Temple and Schur bounds for Cr₆ as a Möbius ladder with 3 rungs

All 6 sites are Cr³⁺ (s = 3/2). H = Σ J Sᵢ·Sⱼ over 9 bonds (model values, cm⁻¹):
J = 12 on 1–4, 2–5, 3–6
J = 8 on 1–2, 1–6, 2–3, 3–4, 4–5, 5–6
Bound E(S), the lowest energy of total spin S, and find the ground state's spin.

Bounds are rounded outwards (lower ones down, upper ones up), and the squared elements w and the terms of Schur's sum are rounded up. Errors and differences come from the printed numbers.

With S(…) summing spins, H is H₀ = 8 S(1,3,5)·S(2,4,6) plus V = 4 S₁·S₄ + 4 S₂·S₅ + 4 S₃·S₆. If S(1,5), S(1,3,5), S(2,6) and S(2,4,6) have spins a, b, c and d, H₀ has Kambe's levels ε = −4 b(b+1) − 4 d(d+1) + 4 S(S+1). Piece by piece,
  4 S₁·S₄ ≥ −4×(3/2)×(3/2 + 1) = −15
  4 S₂·S₅ ≥ −4×(3/2)×(3/2 + 1) = −15
  4 S₃·S₆ ≥ −4×(3/2)×(3/2 + 1) = −15
So V ≥ −15 − 15 − 15 = −45.

By Weyl, a sector's nth level is at least its nth ε − 45; ρ is this bound for n = 2. Its first Kambe state has ⟨H⟩ = η ≥ E, where each bond of V adds J × projection factors × the dot product of the groups it joins. V's squared elements w to other states follow from 6j symbols, and only nonzero ones are listed. Temple gives E ≥ η − Σw/(ρ − η) if η < ρ. The Schur complement gives E ≥ L if L < ρ and Σ w/(ε − 45 − L) ≤ η − L.

S = 0, 34 multiplets: (a, b, c, d) = (3, 9/2, 3, 9/2) at ε = −198, (2, 7/2, 2, 7/2) at −126, (2, 7/2, 3, 7/2) at −126, (3, 7/2, 2, 7/2) at −126, …
  η = −198 + 4×(1/3)×(1/3)×(−99/4) + 4×(1/3)×(1/3)×(−99/4) + 4×(1/3)×(1/3)×(−99/4) = −231, and ρ = −171.
  To (2, 7/2, 2, 7/2) at −126: w = 4²×45/64 = 11.25
  To (2, 7/2, 3, 7/2) at −126: w = (2×4 + 4)²×15/64 = 33.75
  To (3, 7/2, 2, 7/2) at −126: w = (4 + 2×4)²×15/64 = 33.75
  To (3, 7/2, 3, 7/2) at −126: w = (2×4 − 4 + 2×4)²×5/64 = 11.25
  Temple: E ≥ −231 − 90/60 ≥ −232.50.
  Schur: L = −232.47 works, as 11.25/61.47 + 33.75/61.47 + 33.75/61.47 + 11.25/61.47 ≤ 0.184 + 0.55 + 0.55 + 0.184 = 1.468 ≤ 1.47.

S = 1, 90 multiplets: (a, b, c, d) = (3, 9/2, 3, 9/2) at ε = −190, (2, 7/2, 3, 9/2) at −154, (3, 7/2, 3, 9/2) at −154, (3, 9/2, 2, 7/2) at −154, …
  η = −190 + 4×(1/3)×(1/3)×(−95/4) + 4×(1/3)×(1/3)×(−95/4) + 4×(1/3)×(1/3)×(−95/4) = −665/3, between −221.667 and −221.666, and ρ = −199.
  To (2, 7/2, 2, 7/2) at −118: w = 4²×385/576 < 10.7
  To (2, 7/2, 3, 7/2) at −118: w = (2×4 + 4)²×385/1728 < 32.09
  To (3, 7/2, 2, 7/2) at −118: w = (4 + 2×4)²×385/1728 < 32.09
  To (3, 7/2, 3, 7/2) at −118: w = (2×4 − 4 + 2×4)²×385/5184 < 10.7
  Temple: E ≥ −221.667 − 85.58/22.666 ≥ −225.45.
  Schur: L = −223.1 works, as 10.7/60.1 + 32.09/60.1 + 32.09/60.1 + 10.7/60.1 ≤ 0.179 + 0.534 + 0.534 + 0.179 = 1.426 ≤ 1.433.

Diagonalization certifies −232.09725 ≤ E(0) ≤ −232.09724. Errors from that upper end, relative to η − E ≈ −231 + 232.09724 = 1.09724, with Schur and Ritz keeping the lowest Kambe states exactly:
  Weyl: ≥ −243 (994%)
  Temple: ≥ −232.50 (37%)
  1 state: ≥ −232.47 (34%), ≤ −231 (100%)
  5 states: ≥ −232.1014 (0.38%), ≤ −232.079 (1.7%)
  14 states: ≥ −232.09727 (<0.01%), ≤ −232.09707 (0.015%)
Second-order perturbation theory, −231 − 11.25/72 − 33.75/72 − 33.75/72 − 11.25/72 ≈ −232.25, is too low by 14% of η − E.

For other spins Weyl gives E(2) ≥ −219 from (3, 9/2, 3, 9/2), E(3) ≥ −195 from (3, 9/2, 3, 9/2), E(4) ≥ −163 from (3, 9/2, 3, 9/2), and no less for the rest. So S = 0 is lowest, by between −223.1 + 232.09724 = 8.99724 and −221.666 + 232.09725 = 10.43125 cm⁻¹.